A sum of squares for free fermions on a graph of six sites and six bonds

The c are fermion operators, and n = c†c. There are N particles. Enclose the lowest eigenvalue E₀ of
  (a) H = −n₂ + 2n₃ + 2n₄ − n₅ − (c†₁c₂ + c†₂c₃ + c†₂c₄ + c†₃c₅ + c†₄c₅ + c†₅c₆ + h.c.); N = 2
  (b) H = −n₂ + 3n₃ + 3n₄ − n₅ − (c†₁c₂ + c†₂c₃ + c†₂c₄ + c†₃c₅ + c†₄c₅ + c†₅c₆ + h.c.); N = 3

Bounds are rounded outwards (lower ones down, upper ones up). Unless stated otherwise, percentages come from the rounded numbers as printed.

(a) The aim is to write the energy as a constant plus squares A†A, whose means cannot be negative. H is unchanged by complex conjugation and the site permutations (3 4) and (1 6)(2 5). Average the ground state over the group that these generate, and write ≃ between operators that then have equal means. Then H ≃ −2n₂ + 4n₃ − 4c†₁c₂ − 8c†₂c₃. Take
  A₁ = 2c₂ − 9c₄ + 2c₅ + c₆
    A₁†A₁ = 4n₂ + 81n₄ + 4n₅ + n₆ − (18c†₂c₄ − 4c†₂c₅ − 2c†₂c₆ + 18c†₄c₅ + 9c†₄c₆ − 2c†₅c₆ + h.c.) ≃ n₁ + 8n₂ + 81n₃ + 4c†₁c₂ − 18c†₁c₃ + 4c†₁c₅ − 72c†₂c₃ + 8c†₂c₅
  A₂ = 6c₁ − 4c₂ + c₃ + 2c₄
    A₂†A₂ = 36n₁ + 16n₂ + n₃ + 4n₄ − (24c†₁c₂ − 6c†₁c₃ − 12c†₁c₄ + 4c†₂c₃ + 8c†₂c₄ − 2c†₃c₄ + h.c.) ≃ 36n₁ + 16n₂ + 5n₃ − 48c†₁c₂ + 36c†₁c₃ − 24c†₂c₃ + 4c†₃c₄
  A₃ = 2c†₂ + 3c†₃ + 3c†₄ + 12c†₅ + 6c†₆
    A₃†A₃ = 202 − 4n₂ − 9n₃ − 9n₄ − 144n₅ − 36n₆ − (6c†₂c₃ + 6c†₂c₄ + 24c†₂c₅ + 12c†₂c₆ + 9c†₃c₄ + 36c†₃c₅ + 18c†₃c₆ + 36c†₄c₅ + 18c†₄c₆ + 72c†₅c₆ + h.c.) ≃ 202 − 36n₁ − 148n₂ − 18n₃ − 144c†₁c₂ − 72c†₁c₃ − 24c†₁c₅ − 168c†₂c₃ − 48c†₂c₅ − 18c†₃c₄
  (Σn − 2) ≃ −2 + 2n₁ + 2n₂ + 2n₃, whose mean is 0
Let W = 6A₁†A₁ + 5A₂†A₂ + A₃†A₃ − 80(Σn − 2), and compare it with the energy term by term:
operator | coefficient in W | in 90H
c†₁c₂ | 6·4 + 5·(−48) − 144 = −360 | −360
c†₂c₃ | 6·(−72) + 5·(−24) − 168 = −720 | −720
n₂ | 6·8 + 5·16 − 148 − 80·2 = −180 | −180
n₃ | 6·81 + 5·5 − 18 − 80·2 = 333 | 360
c†₂c₅ | 6·8 − 48 = 0 | 0
c†₁c₅ | 6·4 − 24 = 0 | 0
c†₁c₃ | 6·(−18) + 5·36 − 72 = 0 | 0
n₁ | 6 + 5·36 − 36 − 80·2 = −10 | 0
c†₃c₄ | 5·4 − 18 = 2 | 0
1 | 202 − 80·(−2) = 362 | 0
So 90H ≃ W − 362 + 10n₁ + 27n₃ − 2c†₃c₄. As ⟨W⟩ ≥ 0 and products of n's have means in [0, 1] and the other terms in [−½, ½], E₀ ≥ (−362 − 1)/90 = −121/30 ≥ −4.0334.

For an upper bound, fill the orthogonal orbitals (−1, −2, 0, 0, 2, 1) and (1, 2, 1, 1, 2, 1). Then γᵢⱼ = ⟨c†ᵢcⱼ⟩ is the sum of vᵢvⱼ/|v|² over the orbitals v, so γ₁₁ = γ₆₆ = 11/60, γ₂₂ = γ₅₅ = 11/15, γ₃₃ = γ₄₄ = 1/12, γ₁₂ = γ₅₆ = 11/30, γ₂₃ = γ₂₄ = γ₃₅ = γ₄₅ = 1/6. This gives −4·(11/30) − 8·(1/6) = −14/5 from the hopping and −2·(11/15) + 4·(1/12) = −17/15 from the site terms. So ⟨H⟩ = −59/15 ≤ −3.9333.

Hence −4.0334 ≤ E₀ ≤ −3.9333, a gap of 3.6% of the energy that the trial state gains by hopping (2.8). Numerically (uncertified) E₀ ≈ −3.9645, so the lower bound has 69% of the slack. Of the unrounded lower bound's slack in the ground state, in shares rounded to add up, the squares in turn hold 16%, 3%, 1%, and the leftover terms 80%.

(b) Average as before. Then H ≃ −2n₂ + 6n₃ − 4c†₁c₂ − 8c†₂c₃. Take
  A₁ = 2c₂ − 10c₃ + 3c₅ − c₆
    A₁†A₁ = 4n₂ + 100n₃ + 9n₅ + n₆ − (20c†₂c₃ − 6c†₂c₅ + 2c†₂c₆ + 30c†₃c₅ − 10c†₃c₆ + 3c†₅c₆ + h.c.) ≃ n₁ + 13n₂ + 100n₃ − 6c†₁c₂ + 20c†₁c₃ − 4c†₁c₅ − 100c†₂c₃ + 12c†₂c₅
  A₂ = 2c†₁ + 5c†₂ + c†₃ + c†₄ + c†₅
    A₂†A₂ = 32 − 4n₁ − 25n₂ − n₃ − n₄ − n₅ − (10c†₁c₂ + 2c†₁c₃ + 2c†₁c₄ + 2c†₁c₅ + 5c†₂c₃ + 5c†₂c₄ + 5c†₂c₅ + c†₃c₄ + c†₃c₅ + c†₄c₅ + h.c.) ≃ 32 − 4n₁ − 26n₂ − 2n₃ − 20c†₁c₂ − 8c†₁c₃ − 4c†₁c₅ − 24c†₂c₃ − 10c†₂c₅ − 2c†₃c₄
  A₃ = 4c†₁ + 3c†₂ − 2c†₅
    A₃†A₃ = 29 − 16n₁ − 9n₂ − 4n₅ − (12c†₁c₂ − 8c†₁c₅ − 6c†₂c₅ + h.c.) ≃ 29 − 16n₁ − 13n₂ − 24c†₁c₂ + 16c†₁c₅ + 12c†₂c₅
  (Σn − 3) ≃ −3 + 2n₁ + 2n₂ + 2n₃, whose mean is 0
Let W = 2A₁†A₁ + 5A₂†A₂ + 2A₃†A₃ + 25(Σn − 3):
operator | in W | in 40H
c†₁c₂ | 2·(−6) + 5·(−20) + 2·(−24) = −160 | −160
c†₂c₃ | 2·(−100) + 5·(−24) = −320 | −320
n₂ | 2·13 + 5·(−26) + 2·(−13) + 25·2 = −80 | −80
n₃ | 2·100 + 5·(−2) + 25·2 = 240 | 240
c†₂c₅ | 2·12 + 5·(−10) + 2·12 = −2 | 0
c†₁c₅ | 2·(−4) + 5·(−4) + 2·16 = 4 | 0
c†₁c₃ | 2·20 + 5·(−8) = 0 | 0
n₁ | 2 + 5·(−4) + 2·(−16) + 25·2 = 0 | 0
c†₃c₄ | 5·(−2) = −10 | 0
1 | 5·32 + 2·29 + 25·(−3) = 143 | 0
So 40H ≃ W − 143 − 4c†₁c₅ + 2c†₂c₅ + 10c†₃c₄. Thus E₀ ≥ (−143 − 2 − 1 − 5)/40 = −3.775.

For an upper bound, take the state (unnormalized; a ket lists its sites' occupations, and its own creation operators stand in the order of those sites):
  4|110010⟩ + 3|110001⟩ + |101010⟩ + |101001⟩ + |100110⟩ + |100101⟩ + 3|100011⟩ + |011001⟩ + |010101⟩ + 4|010011⟩ on sites 1, 2, 3, 4, 5 and 6, with ⟨c†₁c₂⟩ = ⟨c†₅c₆⟩ = 1/4, ⟨c†₂c₃⟩ = ⟨c†₂c₄⟩ = ⟨c†₃c₅⟩ = ⟨c†₄c₅⟩ = 1/8, ⟨n₂⟩ = ⟨n₅⟩ = 43/56, ⟨n₃⟩ = ⟨n₄⟩ = 3/56
This gives −4·(1/4) − 8·(1/8) = −2 from the hopping and −2·(43/56) + 6·(3/56) = −17/14 from the site terms. So ⟨H⟩ = −45/14 ≤ −3.2142.

Hence −3.775 ≤ E₀ ≤ −3.2142, a gap of 28% of the energy that the trial state gains by hopping (2). Numerically E₀ ≈ −3.4858, so the lower bound has 52% of the slack. The squares hold 4%, 6%, 5%, and the leftover terms 85%.